The best order of 9 unequal ions in a linear harmonic trap

9 classical particles move on the x axis: 3 of kind A (charge q = 1, trap energy 0.5x² − 0.1x), 3 of kind B (charge q = 3, trap energy 1.5x² − 0.6x) and 3 of kind C (charge q = 4, trap energy 2x² − 0.4x). A pair at distance r adds qq′/r. Find the order in the ground state, and enclose its energy E₀.

Bounds, including the cost of other orders, are rounded outwards (lower ones down, upper ones up), and the closest rival's energy down and its slack up. Percentages come from the printed bounds.

In a fixed order each pair energy is convex in x′ − x, so it lies above its tangent at trial positions, a constant force qq′/r². The particles then decouple. With G the net force on one from the others and the linear term, minimizing kx²/2 − Gx, where k = q, gives E ≥ E_trial − Σ (kx − G)²/(2k) for that whole order. Take AACCCBBBA at −4.066, −3.342, −2.328, −1.073, 0.096, 1.155, 2.146, 3.245, 4.291. For each later particle, a row gives the distance, the pair energy and the force on that particle.
A₁ | 0.724, 1.3812, 1.9078 | 1.738, 2.3015, 1.3242 | 2.993, 1.3365, 0.4465 | 4.162, 0.9611, 0.2309 | 5.221, 0.5746, 0.1101 | 6.212, 0.4829, 0.0777 | 7.311, 0.4103, 0.0561 | 8.357, 0.1197, 0.0143
A₂ | 1.014, 3.9448, 3.8903 | 2.269, 1.7629, 0.7769 | 3.438, 1.1635, 0.3384 | 4.497, 0.6671, 0.1483 | 5.488, 0.5466, 0.0996 | 6.587, 0.4554, 0.0691 | 7.633, 0.131, 0.0172
C₃ | 1.255, 12.749, 10.1586 | 2.424, 6.6007, 2.723 | 3.483, 3.4453, 0.9892 | 4.474, 2.6822, 0.5995 | 5.573, 2.1532, 0.3864 | 6.619, 0.6043, 0.0913
C₄ | 1.169, 13.6869, 11.7082 | 2.228, 5.386, 2.4174 | 3.219, 3.7279, 1.1581 | 4.318, 2.7791, 0.6436 | 5.364, 0.7457, 0.139
C₅ | 1.059, 11.3314, 10.7001 | 2.05, 5.8537, 2.8554 | 3.149, 3.8107, 1.2101 | 4.195, 0.9535, 0.2273
B₆ | 0.991, 9.0817, 9.1642 | 2.09, 4.3062, 2.0604 | 3.136, 0.9566, 0.305
B₇ | 1.099, 8.1893, 7.4516 | 2.145, 1.3986, 0.652
B₈ | 1.046, 2.8681, 2.7419
particle | G | kx | slack
A₁ | −4.0676 | −4.066 | 1.3×10⁻⁶
A₂ | −3.332 | −3.342 | 5.0×10⁻⁵
C₃ | −9.3335 | −9.312 | 5.8×10⁻⁵
C₄ | −4.2843 | −4.292 | 7.4×10⁻⁶
C₅ | 0.4076 | 0.384 | 7.0×10⁻⁵
B₆ | 3.4355 | 3.465 | 0.00015
B₇ | 6.4509 | 6.438 | 2.8×10⁻⁵
B₈ | 9.7354 | 9.735 | 2.7×10⁻⁸
A₉ | 4.288 | 4.291 | 4.5×10⁻⁶
The rows' pair energies sum to 7.5678 + 8.6713 + 28.2347 + 26.3256 + 21.9493 + 14.3445 + 9.5879 + 2.8681, and the trap adds 58.6274. The minimum for AACCCBBBA is therefore in [178.1762, 178.1767].

trial for AACCCBBBA | lower | upper | gap/E₀
equal spacing 1 from −4, matched to the equilibrium | 162 | 181 | 11%
equilibrium rounded to 0.1 | 174.7 | 178.4 | 2.1%
equilibrium rounded to 0.01 | 178.128 | 178.180 | 0.029%
equilibrium rounded to 0.001 | 178.17628 | 178.17665 | 0.00021%

The closest rival, AAACCCBBB, taken at −4.16, −3.47, −2.88, −1.97, −0.75, 0.41, 1.48, 2.51, 3.69, has the unbalanced forces −0.031, −0.051, 0.051, 0.167, −0.125, −0.016, 0.111, −0.208, 0.112, so it can't go below its energy less its slack, 178.317 − 0.020 = 178.297. Certifying all 1680 orders at their equilibria, in interval arithmetic, took 2.9 s. The table has the lowest 14 and the highest two.
rank | order | spacings | E, at least
1 | AACCCBBBA | 0.72, 1.01, 1.26, 1.17, 1.06, 0.99, 1.10, 1.05 | 178.17662
2 | AAACCCBBB | 0.69, 0.59, 0.91, 1.21, 1.16, 1.07, 1.02, 1.19 | 178.316
3 | AACCBCBBA | 0.72, 1.01, 1.25, 1.06, 1.04, 1.10, 1.11, 1.05 | 178.572
4 | AACACCBBB | 0.72, 1.00, 0.84, 0.81, 1.15, 1.07, 1.02, 1.19 | 178.719
5 | AAACCBCBB | 0.69, 0.59, 0.91, 1.21, 1.05, 1.05, 1.14, 1.20 | 178.772
6 | AACCCBBAB | 0.72, 1.01, 1.25, 1.17, 1.06, 0.98, 0.77, 0.85 | 178.783
7 | AACBCCBBA | 0.72, 1.01, 1.14, 1.06, 1.15, 1.11, 1.11, 1.05 | 178.814
8 | ACACCBBBA | 1.19, 0.88, 0.83, 1.16, 1.06, 0.99, 1.10, 1.05 | 178.833
9 | ACCCBBBAA | 1.20, 1.31, 1.18, 1.05, 0.97, 1.04, 0.87, 0.70 | 178.839
10 | AABCCCBBA | 0.71, 0.90, 1.15, 1.18, 1.16, 1.11, 1.11, 1.05 | 178.901
11 | AACCACBBB | 0.72, 1.01, 1.24, 0.78, 0.77, 1.06, 1.02, 1.19 | 178.932
12 | AACCCABBB | 0.72, 1.01, 1.25, 1.16, 0.76, 0.69, 1.01, 1.18 | 178.977
13 | AACCCBABB | 0.72, 1.01, 1.25, 1.17, 1.05, 0.70, 0.73, 1.17 | 178.995
14 | AAACBCCBB | 0.69, 0.59, 0.91, 1.10, 1.05, 1.16, 1.14, 1.20 | 179.068
1679 | CBBBAAACC | 1.24, 0.97, 0.91, 0.62, 0.41, 0.42, 0.74, 1.33 | 186.40
1680 | BBBAAACCC | 1.16, 0.97, 0.63, 0.41, 0.41, 0.71, 1.17, 1.37 | 186.67
The first equilibrium's energy is at most 178.17663. So 178.17662 ≤ E₀ ≤ 178.17663, and the ground state is AACCCBBBA. Any other order costs at least 0.13 more, about 0.073% of E₀.